A one-dimensional cluster A₂BC with contact forces

The real line holds two bosons A of mass 1, one particle B of mass 1 and one particle C of mass 3. H = Σpᵢ²/2mᵢ + Σgᵢⱼδ(xᵢ − xⱼ) over six pairs (ħ = 1), where g(AA) = −4, g(AB) = −4, g(AC) = −2 and g(BC) = −3. Is A₂BC stable, and where is the bottom E of its spectrum?

Decimal bounds, including those on the margin of stability, are rounded outwards (lower ones down, upper ones up). Percentages come from the printed bounds.

A pair of reduced mass μ has the cusp exp(−κ|x|), with κ = −μg: κ(AA) = 4 × 1/2 = 2, κ(AB) = 4 × 1/2 = 2, κ(AC) = 2 × 3/4 = 3/2 and κ(BC) = 3 × 3/4 = 9/4. So A₂ is bound at −½ × 2 × 4 = −4, AB is bound at −½ × 2 × 4 = −4, AC is bound at −½ × 3/2 × 2 = −3/2 and BC is bound at −½ × 9/4 × 3 = −27/8.

Hall–Post: the internal kinetic energy is the sum of the pairs' relative ones with weights (mᵢ + mⱼ)/6, and each weight divides that pair's energy. That gives E ≥ −4/(1/3) − 2 × 4/(1/3) − 2 × (3/2)/(2/3) − (27/8)/(2/3) = −729/16 = −45.5625.

Barta: E is at least the least Hψ/ψ of any positive ψ. The product ψ of the six cusps cancels every δ, and decays in each gap at the rate a = Σκ of the pairs spanning it. With vᵢ = −∂ᵢ ln ψ/mᵢ, the six orderings up to reflection have
ordering | a | v | Hψ/ψ = −Σ½mv² | probability
AABC | 11/2, 7, 21/4 | −11/2, −3/2, 7/4, 7/4 | −121/8 − 9/8 − 49/32 − 147/32 = −179/8 | 0.1938
AACB | 11/2, 7, 25/4 | −11/2, −3/2, 1/4, 25/4 | −121/8 − 9/8 − 3/32 − 625/32 = −287/8 | 0.1628
ABAC | 11/2, 31/4, 21/4 | −11/2, −9/4, 5/2, 7/4 | −121/8 − 81/32 − 25/8 − 147/32 = −203/8 | 0.1751
ABCA | 11/2, 31/4, 11/2 | −11/2, −9/4, 3/4, 11/2 | −121/8 − 81/32 − 27/32 − 121/8 = −269/8 | 0.1671
ACAB | 11/2, 31/4, 25/4 | −11/2, −3/4, 3/2, 25/4 | −121/8 − 27/32 − 9/8 − 625/32 = −293/8 | 0.1471
BAAC | 25/4, 31/4, 21/4 | −25/4, −3/2, 5/2, 7/4 | −625/32 − 9/8 − 25/8 − 147/32 = −227/8 | 0.1541
The least value, in ACAB, proves E ≥ −293/8 = −36.6250. The probabilities go as 1/Πa, and averaging with their unrounded values gives E ≤ −29.9986.

The v need not be a gradient. Squaring ∂ᵢ + mᵢvᵢ proves E ≥ −max Σ½mv² whenever the separation speeds of two neighbours, before and after their exchange, add up to at least −2g: 8 for AA, 8 for AB, 4 for AC and 6 for BC. The optimum rounds to this, with v reversed and negated in mirror images.
ordering | v | Σ½mv²
AABC | −6.17, −2.17, 1.3, 2.35 | 30.51765
AACB | −5.4, −1.4, 0.46, 5.41 | 30.51145
ABAC | −6.07, −2.45, 2.08, 2.15 | 30.52065
ABCA | −5.54, −2.08, 0.92, 4.85 | 30.53985
ACAB | −4.78, −0.81, 1.33, 5.87 | 30.52125
BAAC | −6.33, −1.95, 2.05, 2.08 | 30.52655
In ABCA, for instance, AB has 3.46 + 4.54 = 8 with BACA, BC has 3 + 3 = 6 with ACBA and CA has 3.93 + 0.07 = 4 with ABAC. Hence E ≥ −30.53985.

For an upper bound, let the rate in a gap depend freely on the two groups that it separates: a = 5.5 for A–ABC, 6 for B–A₂C, 6 for C–A₂B, 7.3 for A₂–BC and 7.8 for AB–AC.
ordering | probability, rounded to sum to 1 | v | Σ½mv² | contacts Σga
AABC | 0.1739 | −5.5, −1.8, 1.3, 2 | 23.59 | −22 − 29.2 − 18 = −69.2
AACB | 0.1739 | −5.5, −1.8, 13/30, 6 | 35.03 | −22 − 14.6 − 18 = −54.6
ABAC | 0.1627 | −5.5, −2.3, 1.8, 2 | 25.39 | −22 − 31.2 − 12 = −65.2
ABCA | 0.1776 | −5.5, −2.3, 23/30, 5.5 | 33.78 | −22 − 23.4 − 11 = −56.4
ACAB | 0.1627 | −5.5, −23/30, 1.8, 6 | 35.63 | −11 − 15.6 − 24 = −50.6
BAAC | 0.1492 | −6, −1.8, 1.8, 2 | 27.24 | −24 − 31.2 − 12 = −67.2
The unrounded entries give E ≤ −30.2285, and sums of 3, 8 and 24 such functions, with identical particles told apart and then symmetrized, give −30.2585, −30.3373 and −30.3629 (0.66 s).

Against E ≤ −30.3629, relative gaps are 50% for Hall–Post, 21% for Barta and 0.53% for the unrounded v, whose bound is −30.5231 (30 ms). Uncertified, the optimum's multipliers (and the trial state) give probability 0.193 (0.186) to ABCA, 0.193 (0.182) to AACB and 0.182 (0.171) to ACAB, the trial state's three likeliest orderings, while ⟨δ⟩ is 3.11 (3.10) for AA, 3.19 (3.16) for AB, 3.11 (3.14) for AC and 3.56 (3.52) for BC.

The same bound on the fragments gives thresholds of −16 for C + A₂B, at least −11.8128 for A + ABC, at least −9.2513 for B + A₂C, −59/8 for A₂ + BC and −11/2 for AB + AC. So A₂BC is stable, by at least 14.3629 and at most 14.5231, against C + A₂B.